The best order of 5 unequal ions in a linear harmonic trap

5 classical particles move on the x axis: 1 of kind A (charge q = 1, trap energy 0.5x² − 0.1x), 3 of kind B (charge q = 3, trap energy 1.5x²) and 1 of kind C (charge q = 4, trap energy 2x² + 0.4x). A pair at distance r adds qq′/r. Find the order in the ground state, and enclose its energy E₀.

Bounds, including the cost of other orders, are rounded outwards (lower ones down, upper ones up), and the closest rival's energy down and its slack up. Percentages come from the printed bounds.

In a fixed order each pair energy is convex in x′ − x, so it lies above its tangent at trial positions, a constant force qq′/r². The particles then decouple. With G the net force on one from the others and the linear term, minimizing kx²/2 − Gx, where k = q, gives E ≥ E_trial − Σ (kx − G)²/(2k) for that whole order. Take CBBBA at −2.14, −0.67, 0.56, 1.84, 3.04. For each later particle, a row gives the distance, the pair energy and the force on that particle.
C₁ | 1.47, 8.16327, 5.553 | 2.7, 4.44444, 1.646 | 3.98, 3.01508, 0.758 | 5.18, 0.7722, 0.149
B₂ | 1.23, 7.31707, 5.949 | 2.51, 3.58566, 1.429 | 3.71, 0.80863, 0.218
B₃ | 1.28, 7.03125, 5.493 | 2.48, 1.20968, 0.488
B₄ | 1.2, 2.5, 2.083
particle | G | kx | slack
C₁ | −8.506 | −8.56 | 0.00036
B₂ | −2.043 | −2.01 | 0.00018
B₃ | 1.614 | 1.68 | 0.00073
B₄ | 5.597 | 5.52 | 0.00099
A₅ | 3.038 | 3.04 | 2.0×10⁻⁶
The rows' pair energies sum to 16.39499 + 11.71136 + 8.24093 + 2.5, and the trap adds 18.84215. The minimum for CBBBA is therefore in [57.6871, 57.6895].

trial for CBBBA | lower | upper | gap/E₀
equal spacing 1.3 from −2.1, matched to the equilibrium | 56.2 | 58.0 | 3.1%
equilibrium rounded to 0.1 | 56.86 | 57.78 | 1.6%
equilibrium rounded to 0.01 | 57.6871 | 57.6895 | 0.0042%
equilibrium rounded to 0.001 | 57.689085 | 57.689098 | 2.3×10⁻⁵%

The closest rival, BCBBA, taken at −2.34, −0.84, 0.53, 1.83, 3.03, has the unbalanced forces −0.0276, −0.0506, 0.0907, −0.047, 0.0044, so it can't go below its energy less its slack, 57.7837 − 0.0022 = 57.7815. Certifying all 20 orders at their equilibria, in interval arithmetic, took 0.03 s. The table has the lowest 14 and the highest two.
rank | order | spacings | E, at least
1 | CBBBA | 1.47, 1.23, 1.29, 1.20 | 57.689096
2 | BCBBA | 1.50, 1.37, 1.30, 1.20 | 57.7834
3 | BBCBA | 1.36, 1.36, 1.44, 1.21 | 58.205
4 | ACBBB | 1.30, 1.40, 1.23, 1.36 | 58.248
5 | CBBAB | 1.46, 1.22, 0.91, 0.97 | 58.432
6 | ABCBB | 1.17, 1.41, 1.38, 1.37 | 58.497
7 | BCBAB | 1.50, 1.36, 0.92, 0.97 | 58.519
8 | CABBB | 1.08, 0.90, 1.22, 1.35 | 58.70
9 | CBABB | 1.45, 0.87, 0.87, 1.34 | 58.71
10 | BCABB | 1.49, 1.00, 0.88, 1.35 | 58.75
11 | BACBB | 0.99, 1.02, 1.37, 1.37 | 58.88
12 | BBCAB | 1.36, 1.35, 1.05, 0.99 | 58.90
13 | BBBCA | 1.36, 1.23, 1.38, 1.36 | 58.95
14 | ABBCB | 1.16, 1.28, 1.34, 1.52 | 59.03
19 | BABBC | 0.97, 0.90, 1.20, 1.42 | 60.40
20 | BBABC | 1.34, 0.87, 0.86, 1.41 | 60.43
The first equilibrium's energy is at most 57.689097. So 57.689096 ≤ E₀ ≤ 57.689097, and the ground state is CBBBA. Any other order costs at least 0.094 more, about 0.16% of E₀.